Ising model on the pyrochlore lattice, with J₁, J₂, J₃, W and h

The infinite pyrochlore lattice has sites (0,0,0), (1,1,0), (1,0,1), (0,1,1), repeated with periods (2,2,0), (2,0,2) and (0,2,2), with metric R² = x² + y² + z². Each site has a spin σ = ±1, and H = Σ J σᵢσⱼ + Σ W σᵢσⱼσₖ − Σ h σᵢ, counting each pair once, with couplings labelled by symmetry class. W acts on every image of the straight row (0,0,0), (1,1,0), (2,2,0) (3 per site).

class | R² | example | pairs per site
1 | 2 | (0,0,0) to (1,1,0) | 3
2 | 6 | (0,0,0) to (2,−1,1) | 6
3 | 8 | (0,0,0) to (−2,2,0), no site at its midpoint | 3

Bound the ground-state energy per site, E₀, for (J₁, J₂, J₃, W, h) = (4, −2, 1, −1, 7) and (3, 1, 1, 1, 11).

With spatial averages M = ⟨σ⟩, C = ⟨σᵢσⱼ⟩ and T = ⟨σᵢσⱼσₖ⟩, the energy per site is E = 3J₁C₁ + 6J₂C₂ + 3J₃C₃ + 3WT − hM. An inequality that holds in every state of a small cluster can be averaged over all the cluster's symmetry images. That makes it a linear constraint on these moments in any configuration, periodic or not. Below, a, b, c, … are the values on a cluster's sites, in order, and brackets give the classes of their pairs. Each step adds a constraint that the last optimum violates, and minimizes E again. The steps were picked from a wider search, with the final certificate known.

For (4, −2, 1, −1, 7), E = −7M + 12C₁ − 12C₂ + 3C₃ − 3T. Term by term, E ≥ −37 at the moments (M, C₁, C₂, C₃, T) = (1, −1, 1, −1, 1).
On the pair a (0,0,0), b (1,1,0) [in class 1], L₁ = ⟨(1−a)(1−b)⟩ = 1 − 2M + C₁ ≥ 0. It was −2 at the last optimum; now linear programming gives E ≥ −30 at (0, −1, 1, −1, 1).
On the triangle a (0,0,0), b (1,1,0), c (2,−1,1) [ab in class 1; ac, bc in 2], ⟨(a+b−c)²⟩ = 3 + 2C₁ − 4C₂ ≥ 1, as the sum is odd, so L₂ = 1 + C₁ − 2C₂ ≥ 0. It was −2; now E ≥ −18 at (0, −1, 0, −1, 1).
On (0,0,0), (−2,2,0), (−2,0,2) [all pairs in class 3], (a+b+c)² ≥ 1 gives L₃ = 1 + 3C₃ ≥ 0. It was −2; now E ≥ −16 at (0, −1, 0, −1/3, 1).
On (0,0,0), (1,1,0), (1,0,1) [all pairs in class 1], (a+b+c)² ≥ 1 gives L₄ = 1 + 3C₁ ≥ 0. It was −2; now E ≥ −43/3 at (1/3, −1/3, 1/3, −1/3, 1).
On a (2,1,−1), b (0,0,0), c (1,1,0), d (2,2,0), e (1,0,1), f (0,1,1), add these lines, whose means follow the arrows:
  −(a + b + d + f) − 2c → −6M
  ac + ad + bc + be + bf + cd + cf + ef → 8C₁
  −(ab + ae + de + df) → −4C₂
  −(acf + bcd) → −2T
Over 2⁶ states the least sum is −4, so L₅ = 2 − 3M + 4C₁ − 2C₂ − T ≥ 0. It was −2; now E ≥ −11 at (1, 1, 1, −1/3, 1).
On (0,0,0), (−2,2,0) [in class 3], L₆ = ⟨(1−a)(1−b)⟩ = 1 − 2M + C₃ ≥ 0. It was −4/3; now E ≥ −31/3 at (1/3, 1/3, 2/3, −1/3, 1).
On (2,2,0), (0,1,1), (2,0,2) [ab, bc in 2; ac in 3], (a−b+c)² ≥ 1 gives L₇ = 1 − 2C₂ + C₃ ≥ 0. It was −2/3; now E ≥ −29/3 at (−1/3, −1/3, 1/3, −1/3, 1).
On a (0,0,0), b (1,1,0), c (2,2,0), d (2,−1,1), e (1,0,1), f (0,1,1), add:
  −(c + d) → −2M
  2(ab + ef) + ae + af + be + bf → 8C₁
  −(ad + bd + ce + cf) → −4C₂
  −(abc + def) → −2T
Over 2⁶ states the least sum is −4, so L₈ = 2 − M + 4C₁ − 2C₂ − T ≥ 0. It was −2/3; now E ≥ −9 at (0, −1/3, 1/3, −1/3, 0).
The certificate is E + 9 = 2L₅ + 3L₇ + L₈, in which no term is negative. From above, a search of periodic cells suggests σ = −1 only where 2x + y ≡ 0, 1 mod 4 (8-site cell). Per cell 16 of 24, 16 of 48 and 16 of 24 pairs are antiparallel, which matches the optimum, so E₀ = −9.
Relative to the ordering energy (a uniformly random configuration’s energy minus this one’s), 9, the gap went 311%, 233%, 100%, 78%, 59%, 22%, 15%, 7.4%, 0, and dropping one constraint reopens it to 27% (L₅), 15% (L₇) or 7.4% (L₈). For general couplings the multipliers are 3J₁ + 12W on L₂, J₁ + J₂ + J₃ + 3W on L₃, (3W + h)/2 on L₅, −3J₁ − 3J₂ − 9W on L₇ and (−9W − h)/2 on L₈. Varying h alone, the proof holds for 3 ≤ h ≤ 9. Above 9 the structure is beaten by σ = +1 everywhere, with moments (1, 1, 1, 1, 1).

For (3, 1, 1, 1, 11), E = −11M + 9C₁ + 6C₂ + 3C₃ + 3T. With L₁ to L₈, E ≥ −50/3 at (1/3, −1/3, −1, −1/3, −1).
On (0,0,0), (2,−1,1) [in class 2], L₉ = ⟨(1−a)(1−b)⟩ = 1 − 2M + C₂ ≥ 0. It was −2/3; now E ≥ −13 at (0, −1/3, −1, −1/3, −1).
On a (1,1,0), b (2,2,0), c (1,0,1), d (0,1,1), e (2,0,2), f (0,2,2) [ab, ac, ad, cd, ce, df in 1; ae, af, bc, bd, cf, de in 2; be, bf, ef in 3], ⟨(a+b+c+d+e+f−1)²⟩ = 7 − 12M + 12C₁ + 12C₂ + 6C₃ ≥ 1, so L₁₀ = 1 − 2M + 2C₁ + 2C₂ + C₃ ≥ 0. It was −2; now E ≥ −26/3 at (1/3, −1/3, −1/3, 1, −1).
On a (2,1,−1), b (1,2,−1), c (0,0,0), d (1,1,0), e (2,2,0), f (3,3,0), g (2,−1,1), k (1,0,1), l (0,1,1), m (4,1,1), o (3,2,1), p (2,3,1), r (1,−1,2), s (2,0,2), t (3,1,2), u (4,2,2), v (3,0,3), w (2,1,3), add:
  −4(a + b + c + f + g + l + m + p + r + u + v + w) − 5(d + e + k + o + s + t) → −78M
  2(ab + bd + be + cd + ck + cl + ef + fo + fp + gr + kr + mu + ou + rs + sv + tu + tv + vw) + ad + ae + de + dk + dl + eo + ep + gk + gs + kl + ks + mo + mt + op + ot + st + sw + tw → 54C₁
  ac + af + bc + bf + bl + bp + cg + cr + do + ds + ek + et + fm + fu + gv + kt + lr + mv + os + pu + rv + rw + uv + uw → 24C₂
  2(ag + am + gm + lp + lw + pw) + dt + es + ko → 15C₃
  2(adl + aep + gkl + gsw + mop + mtw) + bdk + beo + cde + cks + def + dkr + eou + fot + ksv + otv + rst + stu → 24T
Over 2¹⁸ states the least sum is −45, so L₁₁ = 15 − 26M + 18C₁ + 8C₂ + 5C₃ + 8T ≥ 0. It was −16/3; now E ≥ −194/27 at (1/27, −1/3, −17/27, 1, −1).
On the sites of L₁₁, add:
  −5(b + c + f + r + u + v) − 7(a + d + e + g + k + l + m + o + p + s + t + w) → −114M
  3(ab + bd + be + cd + ck + cl + ef + fo + fp + gr + kr + mu + ou + rs + sv + tu + tv + vw) + 2(ad + ae + de + dk + dl + eo + ep + gk + gs + kl + ks + mo + mt + op + ot + st + sw + tw) → 90C₁
  2(ac + af + bl + bp + cg + do + ds + ek + et + fm + gv + kt + lr + mv + os + pu + rw + uw) + bc + bf + cr + fu + rv + uv → 42C₂
  3(ag + am + gm + lp + lw + pw) + 2(dt + es + ko) → 24C₃
  5(adl + aep + gkl + gsw + mop + mtw) + 2(bdk + beo + cde + cks + def + dkr + eou + fot + ksv + otv + rst + stu) → 54T
Over 2¹⁸ states the least sum is −80, so L₁₂ = 40 − 57M + 45C₁ + 21C₂ + 12C₃ + 27T ≥ 0. It was −16/3; now E ≥ −470/69 at (19/69, −19/69, −31/69, 1, −37/69).
On a cluster of 18 sites, optimized weights (not listed), checked on all 2¹⁸ states, give L₁₃ = 49 − 93M + 69C₁ + 33C₂ + 3C₃ + 27T ≥ 0. It was −504/23; now E ≥ −2690/411 at (157/411, 95/411, −97/411, −31/137, −319/411).
On a (3,0,−1), b (2,1,−1), c (3,−1,0), d (4,0,0), e (1,1,0), f (2,2,0), g (2,−1,1), k (1,0,1), l (0,1,1), m (4,1,1), o (3,2,1), p (2,3,1), r (2,0,2), s (3,1,2), t (0,2,2), u (1,3,2), v (2,1,3), w (1,2,3), add:
  −3(a + b + c + d + g + l + m + p + t + u + v + w) − 7(e + f + k + o + r + s) → −78M
  4(ef + ek + fo + kr + os + rs) + ab + ac + ad + cd + cg + dm + lt + pu + tu + tw + uw + vw → 36C₁
  3(eo + er + fk + fs + ks + or) + ae + af + ag + am + bc + bd + ck + cm + cr + dg + do + ds + et + fu + kt + lu + lw + ou + pt + pw + rw + sw + tv + uv → 42C₂
  3(es + fr + ko) + 2(bg + bm + gm + lp + lv + pv) + ak + ao + ce + cs + df + dr + eu + ft + kw + ow + rt + su → 33C₃
  ar + as + cf + co + de + dk + ew + fw + ku + ot + ru + st − (br + bs + em + ev + fg + fv + go + km + kp + lo + ls + pr) → 0, in a further class 4, with R² = 10
  2(bel + bfp + gkl + grv + mop + msv) → 12T
Over 2¹⁸ states the least sum is −39, so L₁₄ = 13 − 26M + 12C₁ + 14C₂ + 11C₃ + 4T ≥ 0. It was −1256/411; now E ≥ −514/79 at (157/711, −355/2133, 65/2133, −611/2133, −451/711).
The certificate is E + 514/79 = (253/158)L₁₀ + (11/158)L₁₁ + (17/237)L₁₂ + (4/237)L₁₃ + (1/79)L₁₄. Take σ = −1 only where z ≡ 0 mod 3 (12-site cell). Per cell 16 of 36, 48 of 72 and 16 of 36 pairs are antiparallel, and the moments are (1/3, 1/9, −1/3, 1/9, −5/9), so −514/79 ≤ E₀ ≤ −6. The gap, (11/158)·(16/9) + (17/237)·(16/3) = 40/79, comes from L₁₁ = 16/9 and L₁₂ = 16/3. The search did not close it.
Relative to the ordering energy, 6, the gap went 178%, 117%, 44%, 20%, 14%, 9.1%, 8.4%, and dropping one constraint widens it to 33% (L₁₀), 8.7% (L₁₁), 14% (L₁₂), 14% (L₁₃) or 9.1% (L₁₄). The simpler choice of σ = −1 only at (0,0,0), (0,1,1), (1,4,1), (0,5,1), with periods (2,0,2), (0,2,2), (2,2,−4) (8-site cell) has moments (0, −1/3, −1/6, 1/3, −1/3), so the certificate's nonzero terms are L₁₀ = 1/3, L₁₁ = 20/3, L₁₂ = 33/2, L₁₃ = 25/2 and L₁₄ = 9, and it lies (253/158)·(1/3) + (11/158)·(20/3) + (17/237)·(33/2) + (4/237)·(25/2) + (1/79)·9 = 198/79 above the lower bound.

The searches whose results were kept took 5 s.